Densest packings on the simple cubic lattice that avoid given separations

The infinite simple cubic lattice consists of the integer points (x, y, z), with metric R² = x² + y² + z². Each site has an occupation n = 0 or 1. Pairs fall into symmetry classes, and no two particles may form a pair of an excluded class.

class | R² | example | pairs per site
4 | 4 | (0,0,0) to (2,0,0) | 3
5 | 5 | (0,0,0) to (2,1,0) | 12
6 | 6 | (0,0,0) to (2,1,1) | 12
8 | 9 | (0,0,0) to (2,2,1) | 12

Bound the greatest density θ of this hard-core gas, over all configurations, when the excluded classes are {4}, {4, 5}, {4, 5, 6} or {4, 5, 6, 8}.

An inequality that holds in every state of a small cluster can be averaged over all the cluster's symmetry images. That makes it a linear constraint on θ = ⟨n⟩ in any configuration, periodic or not. Below, a, b, c, … are the values on a cluster's sites, in order, and brackets give the classes of their pairs.

Excluding {4}.
On the pair a (0,0,0), b (2,0,0) [excluded], ⟨(1−a)(1−b)⟩ = 1 − 2θ ≥ 0. Hence θ ≤ 1/2.
With particles only where x + y − z ≡ 0, 1 mod 4 (4-site cell, space group R-3m), θ = 1/2 is attained.

Excluding {4, 5}.
On the triangle a (0,0,0), b (2,0,0), c (1,2,0) [all pairs excluded], only one particle fits, so 1 − 3θ ≥ 0. Hence θ ≤ 1/3.
On a (0,0,−1), b (0,−2,0), c (−2,0,0), d (−1,0,0), e (0,0,0), f (1,0,0), g (2,0,0), k (0,2,0), l (0,0,1), add these lines, whose means follow the arrows:
  −(b + k) − 2(a + e + l) → −8θ
  2(ae + el) − 2(cd + fg) → 0, in a further class 1, with R² = 1
Over 39 allowed states the least sum is −2, so 1 − 4θ ≥ 0. Hence θ ≤ 1/4.
With particles only where x + y − z ≡ 0 mod 4 (4-site cell, space group R-3m), θ = 1/4 is attained.

Excluding {4, 5, 6}.
On a cluster of 25 sites, optimized weights (not listed), checked on all 1,457 allowed states, give 4 − 23θ ≥ 0. Hence θ ≤ 4/23.
With particles only at (0,0,−1), (0,−1,0), (−1,0,0), (0,0,0), (2,2,0), (2,0,2), (−1,2,2), (0,2,2), with periods (3,3,0), (3,0,3), (0,3,3) (54-site cell, space group Fm-3m), θ = 4/27, which is 16/621 short.

Excluding {4, 5, 6, 8}.
On a (0,0,0), b (1,0,0), c (2,0,0), d (0,1,0), e (1,1,0), f (2,1,0), g (0,2,0), k (1,2,0), l (2,2,0), m (0,0,1), o (2,0,1), p (0,2,1), r (2,2,1), s (0,0,2), t (2,0,2), u (0,2,2), v (2,2,2), add:
  e − (b + d + f + k + s + t + u + v) → −7θ
  bd + bf + dk + fk − (ae + ce + eg + el) → 0, in a further class 2, with R² = 2
  sv + tu − (mr + op) → 0, in a further class 7, with R² = 8
Over 154 allowed states the least sum is −1, so 1 − 7θ ≥ 0. Hence θ ≤ 1/7.
With particles only at (0,0,0), (1,1,1), with periods (2,2,0), (2,0,2), (0,2,2) (16-site cell, space group Fd-3m), θ = 1/8, which is 1/56 short.

excluded classes | sites in the largest cluster that the bound uses | upper bound | packing's density | gap relative to that density
{4} | 2 | 1/2 | 1/2 | 0
{4, 5} | 9 | 1/4 | 1/4 | 0
{4, 5, 6} | 25 | 4/23 | 4/27 | 17%
{4, 5, 6, 8} | 17 | 1/7 | 1/8 | 14%